Bazley's bounds for a two-electron quantum dot, with screened Coulomb repulsion

Two electrons in ℝ² have H = ½(p₁² + p₂² + r₁² + r₂²) + V in oscillator units, with V = 10/(4r + r³) at distance r. E is the lowest level with relative angular momentum 0 (a singlet) and an unexcited centre of mass.

Bounds are rounded outwards (lower ones down, upper ones up). Gaps and other percentages come from the printed numbers.

Write the state as f(r) times the free exp(−r²/4). On f, H = 2 + K + V, and means ⟨…⟩ have the weight r exp(−r²/2). Here Krᵏ = k rᵏ − k² rᵏ⁻², so Kr² = −4 + 2r² and Kr⁴ = −16r² + 4r⁴. ⟨Krᵏ⟩ = 0 and ⟨r⟩ = μ = √(π/2) ≈ 1.253314 give ⟨r²⟩ = 2, ⟨r³⟩ = 3μ, ⟨r⁴⟩ = 8, ⟨r⁵⟩ = 15μ, ⟨r⁶⟩ = 48, ⟨r⁷⟩ = 105μ, ⟨r⁸⟩ = 384, ⟨r⁹⟩ = 945μ and ⟨r¹¹⟩ = 10395μ.

K has eigenfunctions f₀ = 1, f₁ = 1 − (1/2)r² and f₂ = 1 − r² + (1/8)r⁴, at 0, 2 and 4, and ⟨f₁²⟩ = ⟨1 − r² + (1/4)r⁴⟩ = 1 − 2 + 2 = 1 and ⟨f₂²⟩ = ⟨1 − 2r² + (5/4)r⁴ − (1/4)r⁶ + (1/64)r⁸⟩ = 1 − 4 + 10 − 12 + 6 = 1. If P projects on the first n, Schwarz's inequality gives Bazley's V ≥ P(PV⁻¹P)⁻¹P. K plus this smaller operator is an n × n matrix with all other levels untouched, so its levels are lower bounds. V⁻¹ = (4r + r³)/10 needs
⟨f₀|4r + r³|f₀⟩ = ⟨4r + r³⟩ = 4μ + 3μ = 7μ
⟨f₀|4r + r³|f₁⟩ = ⟨4r − r³ − (1/2)r⁵⟩ = 4μ − 3μ − (15/2)μ = −(13/2)μ
⟨f₁|4r + r³|f₁⟩ = ⟨4r − 3r³ + (1/4)r⁷⟩ = 4μ − 9μ + (105/4)μ = (85/4)μ
⟨f₀|4r + r³|f₂⟩ = ⟨4r − 3r³ − (1/2)r⁵ + (1/8)r⁷⟩ = 4μ − 9μ − (15/2)μ + (105/8)μ = (5/8)μ
⟨f₁|4r + r³|f₂⟩ = ⟨4r − 5r³ + r⁵ + (3/8)r⁷ − (1/16)r⁹⟩ = 4μ − 15μ + 15μ + (315/8)μ − (945/16)μ = −(251/16)μ
⟨f₂|4r + r³|f₂⟩ = ⟨4r − 7r³ + 3r⁵ + (1/4)r⁷ − (3/16)r⁹ + (1/64)r¹¹⟩ = (2527/64)μ.
Normalized, V⁻¹ ≈ [[0.8773, −0.8147, 0.07833], [−0.8147, 2.663, −1.966], [0.07833, −1.966, 4.949]], which is inverted before rounding.
n = 1 gives the level 10/(7μ) ≈ 1.140 < 2, so E − 2 ≥ 1.139.
For n = 2, inverting and adding K gives [[1.5920, 0.4870], [0.4870, 2.5244]], with lowest eigenvalue 2.0582 − √(0.4662² + 0.4870²) ≈ 1.384 < 4, so E − 2 ≥ 1.384.
For n = 3, inverting and adding K gives [[1.819, 0.757, 0.272], [0.757, 2.846, 0.324], [0.272, 0.324, 4.327]], with lowest eigenvalue 1.415 < 6, so E − 2 ≥ 1.414.

Rayleigh–Ritz in the same functions gives upper bounds. Here are the bounds on E − 2, with gaps relative to V's shift of this level, about 1.45.
n | lower | upper | gap
1 | 1.139 | 2.641 | 104%
2 | 1.384 | 1.478 | 6.5%
4 | 1.423 | 1.457 | 2.3%
8 | 1.433 | 1.452 | 1.3%
16 | 1.438 | 1.449 | 0.76%
32 | 1.4416 | 1.4478 | 0.43%
The last step divides the gap by 0.76/0.43 ≈ 1.8 ≈ 2^0.8, and 84% of the rest is the lower bound's, measured from the middle of the final enclosure. Even functions miss the cusp f′(0)/f(0) = 5/2. Inner projections and Rayleigh–Ritz on 8 powers of r, odd ones included (40 ms), give 1.446798658 ≤ E − 2 ≤ 1.446798743. Altogether 3.446798658 ≤ E ≤ 3.446798743.